Bounds on the angular correlation of Fe²⁴⁺ in its 1¹S state

Fe²⁴⁺ has H = −½∇₁² − ½∇₂² − 26/r₁ − 26/r₂ + 1/r₁₂, in atomic units, in the continuum, with a fixed nucleus. ψ is its lowest ¹S state, 1¹S. Enclose ⟨cos θ₁₂⟩ and ⟨r₁·r₂⟩, where θ₁₂ is the angle between the two position vectors, using Hylleraas trial functions φ: exponentials times polynomials in r₁, r₂ and r₁₂, integrated in interval arithmetic. Bounds are rounded outwards. Widths are taken from the printed bounds; other table entries, intermediate steps and diagnostics use unrounded values.

Temple's L is rounded down. The table's values of τ and the margins after “within” are rounded up.

Dropping the repulsion lowers every level, so the second ¹S level of Fe²⁴⁺ is above the bare 1s2s energy, β = −338(1 + 1/4) = −845/2 = −422.5. The 252-term function has the energy U = −659.907333202 and variance 0.002142, so Temple gives L = U − 0.002142/237.4 ≈ −659.90734223.

φ = exp(−ζ(r₁ + r₂)), with ζ = 411/16, has E = −ζ² ≈ −659.847656, so by Eckart its angle to the 1¹S state has tan θ ≤ τ = √((E − L)/(β − E)) = √(0.059686/237.35) ≈ 0.01586. Expanding ⟨ψ|A|φ⟩ about either state shows that their means differ by at most τ(Δ + Δ_ψ), with Δ and Δ_ψ the standard deviations of A in φ and ψ. The gap limits Δ_ψ: Aψ holds the excitation energy ½⟨|∇A|²⟩, so Δ_ψ² ≤ ⟨|∇A|²⟩/(2(β − U)).

For A = cos θ₁₂, φ has the mean a = 0 and mean square 1/3, so Δ = 0.5774. As |A| ≤ 1, Δ_ψ ≤ 1, and ⟨A⟩ is within 0.01586×(0.5774 + 1) ≈ 0.0251 of a.

For A = r₁·r₂, φ has the mean a = 0 and mean square 3/ζ⁴ ≈ 6.890×10⁻⁶, so Δ = 0.002625. Here |∇A|² = r₁² + r₂², whose mean the largest function bounds in the same way by 0.009158. So Δ_ψ² ≤ 0.009158/474.8, and ⟨A⟩ is within 0.01586×(0.002625 + 0.004392) ≈ 0.000112 of a.

Each row takes the same L, and all terms up to a total degree, with the exponents (26, 26) from degree 1 and (31, 31) from degree 6. The coefficients minimize E, but at degree 1 they are then rounded to two digits:
degree | terms | seconds | E − L | τ | ⟨cos θ₁₂⟩ in φ | in ψ | ⟨r₁·r₂⟩ in φ | in ψ
0 | 1 | 0.52 (mostly shared set-up) | 0.0597 | 0.0159 | 0 | [−0.0251, 0.0251] | 0 | [−0.000112, 0.000112]
1 | 3 | 0.068 | 0.0114 | 0.00694 | −0.006730 | [−0.0177, 0.0042] | −3.174×10⁻⁵ | [−0.0000804, 0.0000169]
2 | 7 | 0.080 | 0.000939 | 0.00199 | −0.005216 | [−0.00836, −0.00208] | −2.122×10⁻⁵ | [−0.0000352, −0.0000072]
3 | 13 | 0.12 | 0.000210 | 0.000942 | −0.005140 | [−0.00663, −0.00365] | −2.212×10⁻⁵ | [−0.0000288, −0.0000155]
4 | 22 | 0.21 | 6.30×10⁻⁵ | 0.000516 | −0.0051258 | [−0.00594, −0.00431] | −2.2057×10⁻⁵ | [−0.0000257, −0.0000184]
6 | 50 | 1.1 | 1.06×10⁻⁵ | 0.000212 | −0.0051211 | [−0.00546, −0.00478] | −2.2053×10⁻⁵ | [−0.0000236, −0.0000205]
8 | 95 | 2.4 | 9.30×10⁻⁶ | 0.000198 | −0.0051210 | [−0.00544, −0.00480] | −2.2053×10⁻⁵ | [−0.0000235, −0.0000206]
12 | 252 | 15 | 9.02×10⁻⁶ | 0.000195 | −0.0051210 | [−0.00543, −0.00481] | −2.2053×10⁻⁵ | [−0.0000235, −0.0000206]

The last intervals are 12% and 13% of their middles wide. From degree 6 on, most of E − L is Temple's own gap U − L, so that only a better L would help much. The largest function's spreads are 0.577 and 0.00263, against the bounds on Δ_ψ of 1.00 and 0.00440. ⟨cos θ₁₂⟩ is negative, as degree 2 is the first to prove. ⟨r₁·r₂⟩ is negative, as degree 2 is the first to prove. So the electrons favour opposite sides of the nucleus, which no function of r₁ and r₂ alone can show.